Is there a bond in the 9lσ state of NeH¹⁰⁺?

An electron in ℝ³ has H = −½Δ − 10/r_A − 1/r_B in atomic units, with A and B fixed R apart. In ξ = (r_A+r_B)/R and η = (r_B−r_A)/R, the level that becomes 9l in the united atom, 9lσ, has axial angular momentum m = 0, no node in ξ and 8 nodes in η. With its energy E(R), does W = E + 10/R have a well, or dip under its limit at infinite R?

Bounds are rounded outwards (lower ones down, upper ones up), with the well's depth rounded down and distances after "good to" up. The percentage comes from the printed numbers.

The levels 1sσ, 2pσ, … differ only in η nodes and never cross. At large R the first 8 go to A's n = 1 to 8, so 9lσ ends at −50/81 on A, with n = 9 and parabolic numbers n₁ = 0, n₂ = 8. There W ≈ −50/81 + 9/R − 54/(5R²) − 3078/(25R³) (uncertified), which repels at long range through the charges 1 and 9 of the fragments.

With E = −2p²/R², 2r_Ar_B(H−E) is the sum of X = −∂(ξ²−1)∂ + p²(ξ²−1) − 11Rξ on ξ > 1 and Y = −∂(1−η²)∂ + p²(1−η²) − 9Rη on |η| < 1. X's lowest eigenvalue α and Y's ninth β grow with p and cancel at the level, so 9lσ lies above a trial energy exactly when α + β > 0 there. On Laguerre and Legendre series, X and Y are diagonal plus a sum of squares. Dropping the squares beyond a cut gives exact floors under α and β, and zeroing the coefficients beyond it gives ceilings.
An uncertified scan of the curve suggests three distances, and their energies the trial value W = −0.50005, where p² = 5R + 0.250025R²:
R = 30, p² ≈ 375.02: α ≥ −300 and β ≥ 301, so α + β ≥ 1.
R = 40, p² ≈ 600.04: α ≤ −399.751 and β ≤ 399.749, so α + β ≤ −0.002.
R = 50, p² ≈ 875.06: α ≥ −499.7992 and β ≥ 499.8005, so α + β ≥ 0.0013.
So W is under −0.50005 at 40 but above it at 30 and 50, and has a minimum between. Shorter cuts at N Laguerre and L Legendre terms show how many that takes:
N | L | W(30) ≥ | W(40) ≤ | W(50) ≥ | well? | time
2 | 23 | −0.529838 | −0.448218 | −5.343678 | undecided | 10 ms
2 | 26 | −0.512232 | −0.499961 | −1.815443 | undecided | 10 ms
2 | 29 | −0.499690 | −0.499961 | −0.885282 | undecided | 10 ms
2 | 32 | −0.499323 | −0.499961 | −0.506361 | undecided | 10 ms
3 | 32 | −0.494603 | −0.500087 | −0.500051 | yes | 10 ms
4 | 35 | −0.494583 | −0.500088 | −0.500037 | yes | 10 ms

Closer triples narrow it. W(32) is at least 0.0056 under W(30) and 4.7×10⁻⁵ under W(34). W(30.8) is at least 0.00041 under W(30.6) and 6.5×10⁻⁶ under W(31). W(30.66) is at least 7.9×10⁻⁵ under W(30.64) and 6.8×10⁻⁷ under W(30.68). So a minimum lies within 0.02 of 30.66, where W ≤ −0.500258.

Here are more enclosures along 9lσ. The kinetic energy T, and W's slope, which the virial theorem gives as −(W+T)/R from unrounded values, are uncertified.
R | E | W + 50/81 | T | slope
18 | [−0.892, −0.891] | [0.280, 0.282] | 0.662 | −0.018
25 | [−0.8424, −0.8423] | [0.1748, 0.1750] | 0.747 | −0.012
32 | [−0.81272, −0.81271] | [0.11706, 0.11708] | 0.499 | 2.7×10⁻⁵
38 | [−0.76327, −0.76326] | [0.11717, 0.11719] | 0.500 | 1.2×10⁻⁵
49 | [−0.70413, −0.70412] | [0.11723, 0.11725] | 0.500 | 3.2×10⁻⁶
75.3 | [−0.63282, −0.63281] | [0.11726, 0.11728] | 0.615 | −0.0015

To cover the gaps between these points, note that the product RE falls as R grows, with slope −T. So a floor under E at R keeps W ≥ −0.5005 inwards as far as (RE + 10)/(−0.5005):
E(75.3) ≥ −0.63282 gives RW ≥ −37.651346, good to 75.228.
E(75.228) ≥ −0.63294 gives RW ≥ −37.61481032, good to 75.155.
E(75.155) ≥ −0.63307 gives RW ≥ −37.57837585, good to 75.082.
E(75.082) ≥ −0.6332 gives RW ≥ −37.5419224, good to 75.009.
E(75.009) ≥ −0.63333 gives RW ≥ −37.50544997, good to 74.936.
E(74.936) ≥ −0.63346 gives RW ≥ −37.46895856, good to 74.864.
E(74.864) ≥ −0.63359 gives RW ≥ −37.43308176, good to 74.792.
E(74.792) ≥ −0.63372 gives RW ≥ −37.39718624, good to 74.72.
E(74.72) ≥ −0.63385 gives RW ≥ −37.361272, good to 74.648.
E(74.648) ≥ −0.63397 gives RW ≥ −37.32459256, good to 74.575.
In all, 1125 steps reach 0, the shortest 0.014 long at R = 30.9.

So the least W for R ≤ 75.3 is in [−0.5005, −0.500258], a gap of 98% of the depth 0.000248 that comes next. Leaving the well outwards costs at least 0.000248 hartree, as W(75.3) ≥ −0.50001. Its bottom is at least 0.11 above −50/81, so this well is only metastable.